Ground state of a quantum graph with one independent loop and ten Dirichlet ends

The wires are AB, AJ, BC, CD, CE, EF, FG, FH, FI, GJ, AO, BO, DO, DO, EO, FO, GO, HO, HO, JO of length 1. On each, the Hamiltonian is −d²/dx². At an end marked O, ψ = 0. At the vertices A to J, ψ is continuous and its outgoing slopes add up to zero. Bound the lowest level λ₁.

Bounds are rounded outwards (lower ones down, upper ones up), and the tabulated energies are rounded up. Gaps come from the printed bounds.

The total length is 20, and cutting FI would isolate a part from O, so rearrangement onto an interval with one free end gives λ₁ ≥ π²/1600 ≥ 0.00616.

The torsion function w solves −w″ = 1. Its vertex values, named after the vertices, obey Σ(own − neighbour's)/ℓ = Σℓ/2, summed over a vertex's wires, of lengths ℓ:

6A − 2B − 2J = 3
−2A + 6B − 2C = 3
−2B + 6C − 2D − 2E = 3
−2C + 6D = 3
−2C + 6E − 2F = 3
−2E + 10F − 2G − 2H − 2I = 5
−2F + 6G − 2J = 3
−2F + 6H = 3
−2F + 2I = 1
−2A − 2G + 6J = 3

So (A, B, C, D, E, F, G, H, I, J) = (897, 966, 1164, 667, 1022, 1065, 930, 634, 1344, 888)/558.

wire | ℓ | w, with x from the first end | maximum | ∫w | ∫w²
AB | 1 | 299/186 + 58x/93 − x²/2 | 1.802 at x = 58/93 | 1.753 | 3.075
AJ | 1 | 299/186 + 15x/31 − x²/2 | 1.725 at x = 15/31 | 1.683 | 2.833
BC | 1 | 161/93 + 53x/62 − x²/2 | 2.097 at x = 53/62 | 1.992 | 3.980
CD | 1 | 194/93 − 109x/279 − x²/2 | 2.086 at C | 1.724 | 3.040
CE | 1 | 194/93 + 137x/558 − x²/2 | 2.116 at x = 137/558 | 2.042 | 4.177
EF | 1 | 511/279 + 161x/279 − x²/2 | 1.998 at x = 161/279 | 1.953 | 3.818
FG | 1 | 355/186 + 8x/31 − x²/2 | 1.942 at x = 8/31 | 58/31 | 3.507
FH | 1 | 355/186 − 76x/279 − x²/2 | 1.909 at F | 1.606 | 2.629
FI | 1 | 355/186 + x − x²/2 | 2.409 at I | 2.242 | 5.048
GJ | 1 | 5/3 + 79x/186 − x²/2 | 1.757 at x = 79/186 | 1.712 | 2.934
AO | 1 | 299/186 − 103x/93 − x²/2 | 1.608 at A | 0.887 | 1.004
BO | 1 | 161/93 − 229x/186 − x²/2 | 1.731 at B | 0.949 | 1.152
DO | 1 | 667/558 − 194x/279 − x²/2 | 1.195 at D | 0.681 | 0.584
DO | 1 | 667/558 − 194x/279 − x²/2 | 1.195 at D | 0.681 | 0.584
EO | 1 | 511/279 − 743x/558 − x²/2 | 1.832 at E | 0.999 | 1.279
FO | 1 | 355/186 − 131x/93 − x²/2 | 1.909 at F | 1.038 | 1.382
GO | 1 | 5/3 − 7x/6 − x²/2 | 5/3 at G | 11/12 | 1.073
HO | 1 | 317/279 − 355x/558 − x²/2 | 1.136 at H | 0.651 | 0.533
HO | 1 | 317/279 − 355x/558 − x²/2 | 1.136 at H | 0.651 | 0.533
JO | 1 | 148/93 − 203x/186 − x²/2 | 1.591 at J | 0.879 | 0.985

For a positive function, the least value of −w″/w is a lower bound (Barta), so λ₁ ≥ 1/max w ≥ 0.4151. As a trial state, w gives λ₁ ≤ ∫w/∫w² ≈ 26.91/44.15, at most 0.6096.

Grounding one more vertex (ψ = 0 there) gives a lowest level of at most λ₂. The new torsion function peaks at 2.309 for A, 2.295 for B, 2.160 for C, 2.345 for D, 1.847 for E, 1.794 for F, 1.971 for G, 2.056 for H, 1.995 for I and 2.217 for J. With F grounded it has A = 234/161, B = 36/23, C = 561/322, D = 174/161, E = 174/161, G = 150/161, H = 1/2, I = 1/2, J = 417/322 and peaks on BC, so Barta gives λ₂ ≥ 0.557.

With more digits, the energy of w is 26.911/44.150 ≈ 0.60954, and its variance is 20/44.150 − 0.60954² ≈ 0.08146. Temple's inequality needs λ₂ above that energy, so 0.557 is of no use with w. Each further step solves −v″ = w and replaces w by v. The table gives its energy and variance, and Temple's bound both with λ₂ ≥ 0.557 and with λ₂ ≥ 0.955, which an exact count of levels proves.

step | upper | variance | lower, with 0.557 | with 0.955 | smaller gap/upper | time so far
1 | 0.6096 | 0.08146 | no bound | 0.3737 | 39% | <1 ms
2 | 0.5952 | 0.00145 | no bound | 0.5911 | 0.69% | 3 ms
3 | 0.59423 | 0.000156 | no bound | 0.59379 | 0.074% | 6 ms
4 | 0.594047 | 3.6×10⁻⁵ | no bound | 0.593947 | 0.017% | 9 ms